Freezing one spin at a time: a lower bound for a C₁₁H₁₁ cation with one square in the Hubbard model

The neutral parent is C₁₁H₁₁, with the SMILES [CH2]C1=C(C(=C)C=CC=C)C=C1. Its 11 carbons, numbered in that order, have one π orbital each, and the 11 bonds are 1–2–3–4–5, 6–7–8–9, 10–11, 2–11, 3–10 and 4–6. The Hamiltonian is H = −t Σ hᵢⱼ + U Σ nᵢ↑nᵢ↓, where hᵢⱼ = Σσ (c†ᵢσ cⱼσ + h.c.) hops along a bond. Here t = 1 and U = 4, so energies are in units of t.

We bound E₀, the lowest energy of this finite lattice model with 10 π electrons, from below using only 11×11 matrices.

Bounds are rounded outwards (lower ones down, upper ones up), unless marked “about”. Gaps and percentages come from the printed numbers.

The Hückel levels are ±2.340, ±1.770, ±1.313, ±0.659, ±0.483 and 0, so 10 free electrons close a shell below a gap of 0.483. Minimizing the one-body part and the interaction separately gives about −13.13. From above, the best determinant found, which breaks spin symmetry with |n↑ − n↓| up to 0.87, gives −5.824 and a Lanczos vector of spin 0 over 213,444 determinants gives E₀ ≤ −7.163, a correlation energy of 1.339.

Every multiplet has a state with five electrons of each spin. Write H = H↑ + H↓, where H↑ has the up spins' one-body terms and half of the interaction. The down electrons don't move in H↑ (a Falicov–Kimball model), so its minimum is found by freezing them on five atoms, raising those by 2, and filling the lowest five levels. H↓ has the same minimum. There are 462 patterns, and all were bounded in interval arithmetic in 0.03 s. These are the lowest eight and the highest two. A bond is cut if just one of its ends holds a frozen electron.

frozen on | equivalent patterns | bonds cut | moving electrons there | energy ≥
{1, 3, 5, 6, 11} | 1 | 9 | 0.68 | −4.1827
{1, 3, 5, 9, 11} | 1 | 8 | 0.68 | −4.1275
{1, 3, 5, 8, 11} | 1 | 9 | 0.70 | −4.1103
{1, 3, 7, 9, 11} | 1 | 9 | 0.69 | −4.0964
{1, 5, 6, 8, 11} | 1 | 8 | 0.67 | −4.0849
{1, 5, 7, 9, 11} | 1 | 7 | 0.67 | −4.0389
{3, 5, 6, 8, 11} | 1 | 10 | 0.77 | −4.0356
{1, 3, 5, 6, 8} | 1 | 9 | 0.71 | −4.0326
{3, 6, 7, 8, 9} | 1 | 4 | 1.13 | −3.0566
{3, 4, 5, 6, 7} | 1 | 3 | 1.14 | −3.0523

With {1, 3, 5, 6, 11} frozen, the filled levels are −1.592, −1.456, −0.811, −0.201 and −0.123, and the next is 1.251. Before rounding, the filled levels add up to the table's first energy, so E₀ ≥ 2×(−4.1827) = −8.3654. That closes 80% of the distance from −13.13 to the upper bound and leaves 90% of the correlation energy.

Nothing yet makes the frozen and the moving electrons share one density, as the two spins do at Sᶻ = 0 in any multiplet. Adding Σ wᵢ(nᵢ↑ − nᵢ↓) to H↑ and subtracting it from H↓ leaves H unchanged, and keeps the halves mirror images. A moving electron now pays wᵢ and a frozen one −wᵢ. The table gives densities per spin and atom for the pattern above, each rounded on its own, and tuned values of w, with w₁ = 0.

atom | frozen | moving | trial state | w
1 | 1 | 0.11 | 0.49 | 0
2 | 0 | 0.79 | 0.48 | 0.1
3 | 1 | 0.17 | 0.37 | 0.03
4 | 0 | 0.77 | 0.42 | 0.14
5 | 1 | 0.10 | 0.43 | −0.03
6 | 1 | 0.16 | 0.48 | 0.07
7 | 0 | 0.74 | 0.47 | 0.08
8 | 0 | 0.48 | 0.49 | 0.1
9 | 0 | 0.69 | 0.49 | 0.01
10 | 0 | 0.85 | 0.46 | 0.02
11 | 1 | 0.14 | 0.42 | 0

lowest patterns now | bonds cut | filled levels' sum ≥ | Σw over the pattern | energy ≥
{1, 4, 5, 7, 9} | 6 | −3.7285 | 0.2 | −3.9285
{2, 4, 5, 7, 9} | 8 | −3.6281 | 0.3 | −3.9281
{1, 2, 7, 9, 10} | 7 | −3.7148 | 0.21 | −3.9248
{1, 2, 4, 9, 10} | 8 | −3.6547 | 0.27 | −3.9247
{3, 4, 7, 9, 11} | 9 | −3.6638 | 0.26 | −3.9238
{3, 5, 6, 8, 11} | 10 | −3.7538 | 0.17 | −3.9238

So E₀ ≥ 2×(−3.9285) = −7.8570, and the gap shrinks by 42%, to 52% of the correlation energy. For other U and electron numbers N the same steps give:

U | N | a lowest pattern at w = 0 | bonds cut | E₀ ≥ | with tuned w | E₀ ≤ (determinant)
−4 | 10 | {2, 4, 7, 9, 10} | 11 | −27.073 | −26.793 | −24.986
0.5 | 10 | {1, 3, 5, 6, 11} | 9 | −12.199 | −12.054 | −11.966
2 | 10 | {1, 3, 5, 6, 11} | 9 | −10.109 | −9.694 | −8.574
8 | 10 | {1, 3, 5, 6, 11} | 9 | −6.461 | −6.037 | −3.756
16 | 10 | {1, 5, 6, 7, 9} | 5 | −5.400 | −4.805 | −2.887
4 | 8 | {1, 5, 10, 11} | 4 | −9.813 | −9.158 | −7.259
4 | 12 | {2, 4, 7, 8, 9, 10} | 9 | −4.366 | −3.857 | −1.824